Barta bounds for the 2sσ level of NB¹¹⁺ at R = 1

An electron in ℝ³ has H = −½Δ − 7/r_A − 5/r_B in atomic units, with A and B fixed 1 apart. With ξ = r_A+r_B and η = r_B−r_A, 2sσ is f(ξ)g(η), where f has one node and g has no node. We enclose its energy E without any integral.

Bounds are rounded outwards (lower ones down, upper ones up). Gaps come from the printed bounds.

For E = −2p², 2r_Ar_B(H−E) acts on fg as the sum of
X = −(ξ²−1)∂² − 2ξ∂ + p²(ξ²−1) − 12ξ and Y = −(1−η²)∂² + 2η∂ + p²(1−η²) − 2η.
X's second eigenvalue α and Y's lowest β grow with p and cancel at 2sσ, so α + β ≥ 0 at some p proves E ≥ −2p². Barta's inequality, applied between the nodes, keeps them within the ranges of Xf/f and Yg/g for trial functions with the right numbers of nodes. These ratios have poles unless Xf and Yg vanish at the nodes.

From below, take p = 2.23, t = (ξ−1)/(ξ+1) in [0,1), and f = (ξ+1)^(1.7) e^(−2.23ξ)h(t). Then Xf/f has the term (4.46×2.7 − 12)ξ ≥ 0.042, and the rest is −9.282 − 2.89t − [t(1−t)²h″ + (1 − 7.52t − 2.4t²)h′]/h. Put h = (t−0.129)exp(∫v dt) with v ≈ 0.051, which makes Xf vanish at 0.129. That makes the rest
−1.581 + 0.084t + 0.026t² − 0.003t³,
which runs from −1.581 at t = 0 to −1.474 at 1. Adding the ξ term's 0.042, α ≥ −1.54.
Put g = exp(∫v dη) with v = 1.07 + 0.86η. Then Yg/g = 4.973 − 2η − 4.973η² − (1−η²)(2.005 + 1.840η + 0.740η²) + 2η(1.07 + 0.86η)
= 2.968 − 1.700η − 1.988η² + 1.840η³ + 0.740η⁴,
whose turning and end values are 1.580 at η = −1, 3.256 at −0.31, 1.579 at 0.78 and 1.860 at 1. So β ≥ 1.57, α + β ≥ 0.03, and E ≥ −2(2.23)² ≥ −9.95. Here and below, coefficients are shown rounded, but each step and value uses the exact ones.

From above, take p = 2.1955, and f = (ξ+1)^(1.7328) e^(−2.1955ξ)h(t). Then Xf/f has the term (4.391×2.7328 − 12)ξ ≤ −0.0002752, and the rest is −9.3415 − 3.0026t − [t(1−t)²h″ + (1 − 7.3164t − 2.4656t²)h′]/h. Put h = (t−0.1321)exp(∫v dt) with v = ℓ + (t−0.1321)(−0.002), where ℓ ≈ 0.0478 has the least degree that makes Xf vanish at 0.1321. That makes the rest
−1.8196 − 0.0006t + 0.0011t² − 0.0016t³ + 0.0002t⁴ − (4×10⁻⁶)t⁵,
which runs from −1.8196 at t = 0 to −1.8205 at 1. Adding the ξ term's −0.0002752, α ≤ −1.819.
Put g = exp(∫v dη) with v = 1.7377 + 0.1711η. Then Yg/g = 4.8202 − 2η − 4.8202η² − (1−η²)(3.1907 + 0.5946η + 0.0293η²) + 2η(1.7377 + 0.1711η)
= 1.6295 + 0.8808η − 1.3166η² + 0.5946η³ + 0.0293η⁴,
whose turning and end values are −1.1332 at η = −1, 1.8173 at 0.54, 1.8074 at 0.84 and 1.8176 at 1. So β ≤ 1.818, α + β ≤ −0.001, and E ≤ −2(2.1955)² ≤ −9.640.

At p = 2.23, α's floor −1.54 becomes −5.45 with the node 0.129 at 0.119 and −2.50 with the node 0.129 at 0.139. At p = 2.23, β's floor 1.57 becomes −0.28 without the coefficient 1.07 and −0.14 without the coefficient 0.86. Without (ξ+1)^(1.7), Xf/f would fall like −7.54ξ and give no bound.

Tuning p, the nodes and the polynomials in the two exponents, of the listed degrees in t and η, gives these bounds on E. It starts from a fit to the finite-difference results below. The slack is how far the floors lie under α and β at the true p.
degrees | lower | upper | gap/(−E) | slack under α, β | time
1, 0 | −13.8 | −7.7 | 63% | 0.0007, 4 | 60 ms
1, 1 | −11.5 | −9.5 | 21% | 0.0007, 2 | 70 ms
2, 2 | −9.88 | −9.64 | 2.5% | 3×10⁻⁵, 0.3 | 80 ms
2, 3 | −9.702 | −9.657 | 0.47% | 3×10⁻⁵, 0.04 | 80 ms
3, 4 | −9.6715 | −9.6643 | 0.074% | <10⁻⁶, 0.004 | 0.1 s
4, 6 | −9.6691 | −9.6670 | 0.022% | <10⁻⁶, 0.001 | 0.1 s
5, 8 | −9.668078 | −9.667982 | 0.00099% | <10⁻⁶, 6×10⁻⁵ | 0.1 s

Finite differences, uncertified, give E ≈ −9.66803 and α = −β ≈ −1.790, with f vanishing at t ≈ 0.132. At degree 2, the best Yg/g touches its floor at −1.00 (weight 0.10) and 0.78 (weight 0.90), the weights being the Lagrange multipliers of the search for the highest floor. As a distribution these have ⟨η⟩ = 0.60 and ⟨η²⟩ = 0.65, against the true 0.71 and 0.60.